One proton and three neutrons in the 0g9/2 shell with J = 0 and J = 9 pairing: bounds on the lowest I = 2, T = 1 level

One proton and three neutrons occupy one j = 9/2 orbit, a finite basis of 20 states, as in the simplest model of ⁸⁴Nb on a ⁸⁰Zr core. In MeV,
H = −n₀ − n₉,
where n_J counts the pairs of angular momentum J = 0, …, 9 (isospin 1 for even J, 0 for odd). Bound E, the lowest of the four levels with total spin I = 2 and isospin T = 1.

Bounds are rounded outwards (lower ones down, upper ones up). Gaps and percentages come from the printed numbers.

⟨H⟩ depends only on the mean n_J ≥ 0, so minimizing it under any conditions that every state obeys bounds E from below. There are 4·3/2 = 6 pairs, so E ≥ 6·(−1) = −6. Written as a sum over pairs, T² fixes Y = n₀ + n₂ + n₄ + n₆ + n₈ at T(T + 1)/2 + 3·4·2/8 = 4. Likewise I² fixes X = 2 n₁ + 6 n₂ + 12 n₃ + 20 n₄ + 30 n₅ + 42 n₆ + 56 n₇ + 72 n₈ + 90 n₉ at I(I + 1) + 4·2·j(j + 1) = 6 + 198 = 204. These sum rules give −5.67, at n₀ = 11/3, n₈ = 1/3 and n₉ = 2.

The square of the rank-k multipole operator (k = 2, …, 9) can't be negative. Recoupled into pairs, it is G_k = 4 + 2 Σ R_k(J) n_J ≥ 0, with R_k(J) = −10(−1)^J{9/2 9/2 J; 9/2 9/2 k} (a 6j symbol). The isovector one (k ≥ 1) is G′_k = 12 + 2 (Σ_(J even) − 3 Σ_(J odd)) R_k(J) n_J ≥ 0. The SO(5) quasi-spin Casimir gives n₀ = [(4 − v)(22 − v)/4 + t(t + 1) − 2]/10 at seniority v and reduced isospin t. State counting allows (v, t) = (2, 1) and (4, 1), with n₀ = 1 and 0, so n₀ ≤ 1.

Of these 18 inequalities the minimum violates six. Each step imposes the violated one that raises the bound most. Only the closest runners-up are named.
1. Imposing n₀ ≤ 1 gives E ≥ −3.00, at n₀ = 1, n₂ = 18/7, n₄ = 3/7 and n₉ = 2. In its place, G₉ (which was −3.3) would give −3.90, G₅ (which was −3.3) would give −4.43 and G₇ (which was −3.3) would give −4.58.
2. G′₁ = 12 − (198 n₀ − 570 n₁ + 174 n₂ − 450 n₃ + 118 n₄ − 234 n₅ + 30 n₆ + 78 n₇ − 90 n₈ + 486 n₉)/99 is −4.85 there. Imposing G′₁ ≥ 0 gives E ≥ −2.66, at n₀ = 1, n₁ = 15/44, n₂ = 3/7, n₄ = 18/7 and n₉ = 73/44. In its place, G₉ (which was −0.91) would give −2.87.
Now all 18 hold. The linear program's multipliers give a certificate, in which no term after the first is negative in this sector. Using Σ n_J = 6,
H = −117/44 + (5/44) n₃ + (7/22) n₅ + (27/44) n₇ + (1 − n₀) + (9/128) G′₁ + (95/176) (Y − 4) − (1/352) (X − 204) ≥ −117/44.
Leaving out one group at a time, the linear program falls to −3.55 without seniority and to −2.87 without the G′_k, and can spare the even-rank G_k or the odd-rank G_k.

Trial states in this sector bound E from above. One of greatest G₂, with n_J ≈ 0.38, 0.32, 1.63, 0.59, 0.90, 0.09, 0.09, 0.01, 1.00, 1.00, gives E ≤ −1.38. The best I = 2, T = 1 vector in 82 determinants (30 ms), with n_J ≈ 0.79, 0.13, 1.36, 0.46, 0.60, 0.32, 0.31, 0.29, 0.94, 0.79, gives E ≤ −1.58. The best vector's excess of 1.08 MeV over −2.66 comes from the certificate's terms (multiplier times value in the unrounded state), led by (9/128)·7.56 for G′₁ (49%), 1·0.206 for (1 − n₀) (19%), (27/44)·0.293 for n₇ (17%), (7/22)·0.316 for n₅ (9%) and (5/44)·0.462 for n₃ (5%). The other 1% is rounding.

For O of the form a†a†a† (T1) or a†a†a (T2), the three-body terms of O†O + OO† ≥ 0 cancel, which leaves 49 matrix conditions on the n_J, of size ≤ 10. Step 2 violates four, above all T2 at rank 11/2 and isospin 1/2. That one implies −27 n₀ + 138 n₁ + 9 n₂ + 113 n₃ + 110 n₅ + 19 n₆ + 46 n₇ + 45 n₈ − 39 n₉ ≥ 0, where step 2 has −41, and this cut alone gives −2.66. With all 49, a minimum (uncertified) has n_J ≈ 1.00, 0.49, 0.97, 0.00, 1.38, 0.00, 0.43, 0.00, 0.22, 1.51.
conditions | E ≥ | gap | time
sum rules | −5.67 | 511% | <1 ms
linear program | −2.66 | 135% | 1 ms
+ T1 | −2.66 | 135% | 20 ms
+ T2 | −2.51 | 116% | 60 ms
Gaps to the upper bound are shares of the 0.80 MeV of binding below −0.78, the mean energy of all T = 1 states. So −2.51 ≤ E ≤ −1.58 MeV, with the lower bound from the T2 row, whose own certificate isn't printed.

Nearby spins have these numbers of levels, two lower bounds and upper bound.
I | levels | linear program | + T1, T2 | E ≤
1 | 4 | −2.45 | −2.29 | −1.18
2 | 4 | −2.66 | −2.51 | −1.58
3 | 7 | −2.48 | −2.34 | −1.42
4 | 6 | −2.70 | −2.56 | −1.81
5 | 8 | −2.53 | −2.40 | −1.50
6 | 7 | −2.77 | −2.62 | −1.88
7 | 8 | −2.61 | −2.48 | −1.50
8 | 6 | −2.85 | −2.71 | −2.06
A further trial vector, of unrestricted spin, puts the lowest T = 1 level at or below −2.11. Run on all 15 possible spins, listed or not, the linear program leaves I ≤ 9 for it, the least bound among the rest being −2.00 at I = 11. Adding T1 and T2 excludes no more.